Delsarte–Yudin and Cohn–Woo three-point bounds for 50 particles on the sphere S¹¹ with the long-range repulsion −r

N = 50 classical particles lie on the unit sphere in ℝ¹², and r is the chord between two. The energy E sums −r over all 1225 pairs, and E₀ is its minimum.

Bounds are rounded outwards (lower ones down, upper ones up) after allowing for numerical error, which can move even a round value. The percentages that pairs and triples leave or close come from the printed bounds.

With t = x·y = 1 − r²/2, a pair has f(t) = −(2 − 2t)^(1/2). The zonal polynomials of S¹¹ are P₁ = t, P₂ = (12t² − 1)/11, P₃ = (14t³ − 3t)/11, P₄ = (224t⁴ − 84t² + 3)/143, … By the addition theorem, each structure factor S_k = 1 + (1/25) Σ_pairs P_k(t) is a sum of squares. For h = Σ c_k P_k,
E = 1250 c₀ − 25 h(1) + Σ_pairs (f − h) + 25 Σ_(k≥1) c_k S_k,
so E₀ ≥ 1250 c₀ − 25 h(1) if h ≤ f and c₁, c₂, … ≥ 0.

Where should h touch f? The uniform moments are ⟨t^j⟩ = 0, 1/12, 0, 1/56, … If S₁ to S_m vanished, a particle's 49 partners would have Σ t^j = 50⟨t^j⟩ − 1 = −1, 19/6, −1, −3/28, … up to j = m. Rule m, the Gauss or Radau quadrature for these sums, puts w partners at each root t of a polynomial. As f's derivatives are nonnegative, its Hermite interpolant there is an h ≤ f. Each has c_k ≥ 0, and proves E₀ ≥ 25 Σ w f. The last column is the rule's own 1 + Σ w P_(m+1)(t), which no real configuration can make negative. All entries are calculated from the unrounded t and w.
m | polynomial | t (w) | f(t) | lower bound | S_(m+1)
1 | 49t + 1 | −0.020 (49) | −1.429 | −1750.1 | −3.4
2 | (t + 1)(288t − 13) | −1 (3.07), 0.045 (45.93) | −2.000, −1.382 | −1740.35 | −2.6
3 | 222t² + 66t − 13 | −0.433 (13.44), 0.135 (35.56) | −1.693, −1.315 | −1737.7849 | 0.92
At m = 4 the rule needs w = −2.6 at t = −1. Rule 3 has S₅ = 1.6, S₆ = 0.99, S₇ = 0.74, S₈ = 1.0, S₉ = 1.1, and nothing negative up to k = 16, so by duality those degrees add nothing.

For an explicit h of degree 3, round the nodes to −0.45, −0.45, 0.15, 0.15 (doubled where h is tangent). Calculated unrounded and shown to 7 decimals, f's divided differences are
order 0: −1.7029386, −1.7029386, −1.3038405, −1.3038405
order 1: 0.5872202, 0.6651636, 0.766965
order 2: 0.1299056, 0.169669
order 3: 0.0662723
h = −1.7029386 + 0.5872202(t + 0.45) + 0.1299056(t + 0.45)² + 0.0662723(t + 0.45)²(t − 0.15)
= −1.4143967 + 0.7086087t + 0.1796098t² + 0.0662723t³
= −1.3994292 + 0.7228099 P₁ + 0.1646424 P₂ + 0.0520711 P₃.
Here f − h = (t + 0.45)²(t − 0.15)² f⁽⁴⁾(ξ)/24 ≥ 0, h(1) = −0.459906 and E₀ ≥ −1737.789.

Could real particles follow rule 3? Call its shells A, B. The polynomials ℓ_a = Σ ℓ_ak P_k that are 1 on shell a and 0 on the others are 0.2383 − 1.7606 P₁, 0.7617 + 1.7606 P₁. Sums of their products would be uniform averages, so a pair in shell c, at t, would carry 50 Σ ℓ_ak ℓ_bk P_k(t)/n_k − ℓ_a(1)δ_bc − ℓ_b(1)δ_ac triangles with the other sides a and b, where n_k = 1, 12 counts harmonics. The table uses the unrounded t and ℓ.
ab on c | Gram determinant | count
AA on A | 0.276 | 0.296
AB on A | 0.658 | 12.141
BB on A | 0.76 | 23.422
AA on B | 0.658 | 4.587
AB on B | 0.76 | 8.85
BB on B | 0.95 | 25.713
The counts aren't all integers. About one particle, each of its B partners would see others at azimuthal cosines −0.459 (×8.85), 0.119 (×25.713), so (from the unrounded values) their structure factors on S¹⁰ would start 0, 0, 0.24, 1.06, 1.51, 0.92.

For three distinct particles x, y, z let u = x·y, v = x·z, p = y·z − uv and q = (1 − u²)(1 − v²). The zonal polynomials of the azimuths about x become Q₀ = 1, Q₁ = p, Q₂ = (11p² − q)/10, Q₃ = (13p³ − 3pq)/10, Q₄ = (65p⁴ − 26p²q + q²)/40, Q₅ = (17p⁵ − 10p³q + pq²)/8, … Averaged over triples, M_k[i, j] = 48⟨u^i v^j Q_k⟩ + ⟨u^(i+j) (1 − u²)^k⟩ is positive semidefinite, by the same addition theorem, and the Gram determinant requires q ≥ p². A semidefinite program adds this up to total degree D, and interval arithmetic verifies its bound.
D | moments | nearest shells t (w) with w > 0.06, uncertified | lower bound | seconds
6 | 22 | −0.43 (13.4), 0.14 (35.6) | no gain | 0.1
8 | 40 | −0.43 (13.4), 0.14 (35.6) | no gain | 0.4
10 | 66 | −0.43 (13.4), 0.14 (35.6) | no gain | 0.7
12 | 101 | −0.43 (13.4), 0.14 (35.6) | no gain | 1.8

The best of 1000 numerical descents has, numerically, 3 kinds of site (30 + 18 + 2). Its pairs lie at t = −0.579 (×1), −0.468 (×180), −0.463 (×60), −0.370 (×30), −0.330 (×18), −0.287 (×30), −0.064 (×45), −0.034 (×45), 0.117 (×360), 0.142 (×180), 0.154 (×36), 0.157 (×30), 0.181 (×120), 0.202 (×90), where f = −1.777, −1.714, −1.711, −1.655, −1.631, −1.604, −1.459, −1.438, −1.329, −1.310, −1.301, −1.299, −1.280, −1.264 (at the unrounded t). Its verified energy gives −1737.7849 ≤ E₀ ≤ −1737.7261. Random positions average −1712.88, so the correlation energy (the amount that the upper bound saves) is 24.85. Pairs alone leave 0.24% of the correlation energy. Triples close 0% of that at D = 6, 0% at D = 8, 0% at D = 10 and 0% at D = 12, leaving 0.24%.